Exactly solvable pieces for the SU(4) Heisenberg model on a modulated triangular lattice, J = (2/3, 1, 1/2, 1)

SU(4) spins, each with four colours, sit on an infinite triangular lattice with a periodic pattern of couplings. Its 2D cell has three sites (A1, A2, B), and B(−1,1) is B shifted by (−1,1) cells. Each cell's nine bonds form four symmetry classes:
class 1, J₁ = 2/3: A1–A2 (making dimers)
class 2, J₂ = 1: A1–B(−1,1), A2–B(1,0) (making three-site paths)
class 3, J₃ = 1/2: A1–B, A1–B(0,1), A2–B, A2–B(0,1) (making one-dimensional strands)
class 4, J₄ = 1: A1–A2(−1,0), A1–A2(−1,1) (making chains)
H = Σ J Pᵢⱼ counts each bond once, and Pᵢⱼ swaps two sites' colours. Bound the ground-state energy per site, e.

Decimal bounds are rounded outwards (lower ones down, upper ones up). Gaps and percentages come from the printed numbers.

Let pₖ be the mean of ⟨P⟩ over class k. The classes have 1/3, 2/3, 4/3 and 2/3 bonds per site, so e = (2/9)p₁ + (2/3)p₂ + (2/3)p₃ + (2/3)p₄. An operator inequality on a small piece, averaged over its symmetry copies, constrains p₁, p₂, p₃ and p₄ in any state. Minimizing e under such constraints gives a lower bound. A piece's sites are numbered as listed. The sum C of all swaps within a set equals Σ (column − row) over the boxes of its Young diagram, which has at most four rows, and subsets' diagrams combine by the Littlewood–Richardson rule. Diagrams are given by row lengths, in the order of the C terms.

Single bonds allow −1 ≤ p₁, p₂, p₃, p₄ ≤ 1, so e ≥ −20/9, with the optimum p = (−1, −1, −1, −1).

Stars.
(a) On the five-arm star {A1, B, A2(−1,0), B(0,1), A2(−1,1), B(−1,1)}, P₁₂+P₁₃+P₁₄+P₁₅+P₁₆ = C(1…6) − C(2…6) has minimum −3, at [2,2,1,1] [2,2,1] (C = −5, −2) and [3,1³] [3,1,1] (C = −3, 0), and next −2, for example at [3,2,1] [3,2] (C = 0, 2). Its bonds 1–6 (class 2), 1–2, 1–4 (class 3) and 1–3, 1–5 (class 4) give p₂ + 2p₃ + 2p₄ ≥ −3, which the last optimum's −5 violates.
(b) On the six-arm star {A1, A2, B, A2(−1,0), B(0,1), A2(−1,1), B(−1,1)}, P₁₂+P₁₃+P₁₄+P₁₅+P₁₆+P₁₇ = C(1…7) − C(2…7) has minimum −3, at [2³,1] [2³] (C = −6, −3), [3,2,1,1] [3,2,1] (C = −3, 0) and [4,1³] [4,1,1] (C = 0, 3), and next −2. Its bonds 1–2 (class 1), 1–7 (class 2), 1–3, 1–5 (class 3) and 1–4, 1–6 (class 4) give p₁ + p₂ + 2p₃ + 2p₄ ≥ −3, which the last optimum's −6 violates.
By p₂ ≥ −1, (a) and (b), e = (1/3)p₂ + (1/9)(p₂ + 2p₃ + 2p₄) + (2/9)(p₁ + p₂ + 2p₃ + 2p₄) ≥ −1/3 − 1/3 − 2/3 = −4/3, now at p = (0, −1, −1/4, −3/4).

Simplices gain nothing, as p = (0, −1, −1/4, −3/4) still satisfies both inequalities kept for these pieces: p₂ + p₃ + p₄ ≥ −3, from equal weights on the triangle {A1, B, A2(−1,0)}; and p₁ + 2p₃ ≥ −3, from equal weights on the triangle {A1, A2, B}.

Complete multipartite pieces gain nothing, as p = (0, −1, −1/4, −3/4) still satisfies all 4 inequalities kept for these pieces, which aren't listed here.

Pieces with weighted inner bonds.
(c) On the triangle {A1, A2(−1,0), B(−1,1)}, 2(P₁₂+P₁₃) − P₂₃ = 2C(1…3) − 3C(2,3) has minimum −3, at [1³] [1,1] (C = −3, −1) and [2,1] [2] (C = 0, 1), and next 3, for example at [2,1] [1,1] (C = 0, −1). Its bonds 1–3 (class 2), 2–3 (class 3) and 1–2 (class 4), counted with their weights, give 2p₂ − p₃ + 2p₄ ≥ −3, which the last optimum's −13/4 violates.
The new optimum also rests on a piece of an earlier kind.
(d) The six-arm star {B, A1, A2, A1(0,−1), A2(−1,0), A2(0,−1), A1(1,−1)} has the levels of (b). Its bonds 1–5, 1–7 (class 2) and 1–2, 1–3, 1–4, 1–6 (class 3) give 2p₂ + 4p₃ ≥ −3, which the last optimum's −3 just meets.
By p₂ ≥ −1, (d), (b) and (c), e = (1/18)p₂ + (1/12)(2p₂ + 4p₃) + (2/9)(p₁ + p₂ + 2p₃ + 2p₄) + (1/9)(2p₂ − p₃ + 2p₄) ≥ −1/18 − 1/4 − 2/3 − 1/3 = −47/36, now at p = (−1/4, −1, −1/4, −5/8).

Trial states give upper bounds.
A group of n sites, antisymmetrized in n colours, has P = −1 inside. Between groups of n and m sites with s colours in common, ⟨P⟩ = s/(nm).
Colour {A1, A2(−1,0), B(−1,1)} with 1,2,3, {A2, A1(1,0), B(0,1)} with 1,2,4 and {B, A2(0,−1), A1(1,−1)} with 2,3,4, and repeat by (1,1) and (1,−2). Then p₁ = 2/9, p₂ = (3 × (−1) + 3 × 2/9)/6 = −7/18, p₃ = (3 × (−1) + 9 × 2/9)/12 = −1/12 and p₄ = (3 × (−1) + 3 × 2/9)/6 = −7/18, so e ≤ −85/162 < −0.5246.
Colour {A1, A2(−1,0), A2(−1,1), B(−1,1)} with 1,2,3,4, {B, A2(0,−1), A1(1,−1), B(1,−1)} with 1,2,3,4 and {A1(0,1), A1(0,2), B(0,2), A2(−1,2)} with 1,2,3,4, and repeat by (2,−4) and (1,0). Then p₁ = 1/4, p₂ = (4 × (−1) + 4 × 1/4)/8 = −3/8, p₃ = (6 × (−1) + 10 × 1/4)/16 = −7/32 and p₄ = (5 × (−1) + 3 × 1/4)/8 = −17/32, so e ≤ −25/36 < −0.6944.
Random colours have e = 5/9, and the second state gains 5/4 on that.

Each row keeps the pieces above it, except in the last column. Gaps run from the exact fractions above to the −25/36 of the second state, relative to that gain.
pieces added | inequalities kept for these pieces (the strongest for each left side) | e ≥ | gap | e ≥ from these and single bonds
single bonds | 8 | −2.2223 | 122% | −2.2223
stars | 31 | −1.3334 | 51% | −1.3334
simplices | 2 | −1.3334 | 51% | −2.2223
complete multipartite pieces | 4 | −1.3334 | 51% | −2.2223
pieces with weighted inner bonds | 125 | −1.3056 | 49% | −2.2223
Of the inequalities kept in all rows together, 156 aren't printed above, as no bound in the table needs them.

So −1.3056 ≤ e ≤ −0.6944. The second state leaves slack 5/8 in p₂ ≥ −1, 11/8 in (d), 11/8 in (b) and 45/32 in (c). Multiplied by 1/18, 1/12, 2/9 and 1/9, that is 6%, 19%, 50% and 26% of the gap of 11/18 (101% in all, owing to rounding). With e ≤ −25/36, single bonds and the lettered inequalities force p₂ ≤ 0.917; p₃ ≤ 0.528; p₄ ≤ 0.542.

With unweighted pieces alone, the bound depends on the number of colours as follows:
colours | inequalities that decide | e ≥
2 | p₁ + p₂ + p₄ ≥ −1 (three-arm star); p₂ + p₃ + p₄ ≥ 0 (triangle); p₁ + 2p₃ ≥ 0 (triangle) | −4/27
3 | 2p₂ + 2p₃ ≥ −2 (four-arm star); p₁ + p₂ + 2p₄ ≥ −2 (four-arm star); p₂ + 2p₃ + 2p₄ ≥ −2 (five-arm star); 2p₂ + 4p₃ ≥ −2 (six-arm star) | −1
4 | p₂ ≥ −1 (bond); p₂ + 2p₃ + 2p₄ ≥ −3 (five-arm star); p₁ + p₂ + 2p₃ + 2p₄ ≥ −3 (six-arm star) | −4/3
5 | p₂ ≥ −1 (bond); p₂ + 2p₃ + 2p₄ ≥ −4 (five-arm star); p₁ + p₂ + 2p₃ + 2p₄ ≥ −4 (six-arm star) | −5/3
6 | p₂ ≥ −1 (bond); p₄ ≥ −1 (bond); 2p₂ + 4p₃ ≥ −5 (six-arm star); p₁ + p₂ + 2p₃ + 2p₄ ≥ −5 (six-arm star) | −35/18
8 | p₁ ≥ −1 (bond); p₂ ≥ −1 (bond); p₃ ≥ −1 (bond); p₄ ≥ −1 (bond) | −20/9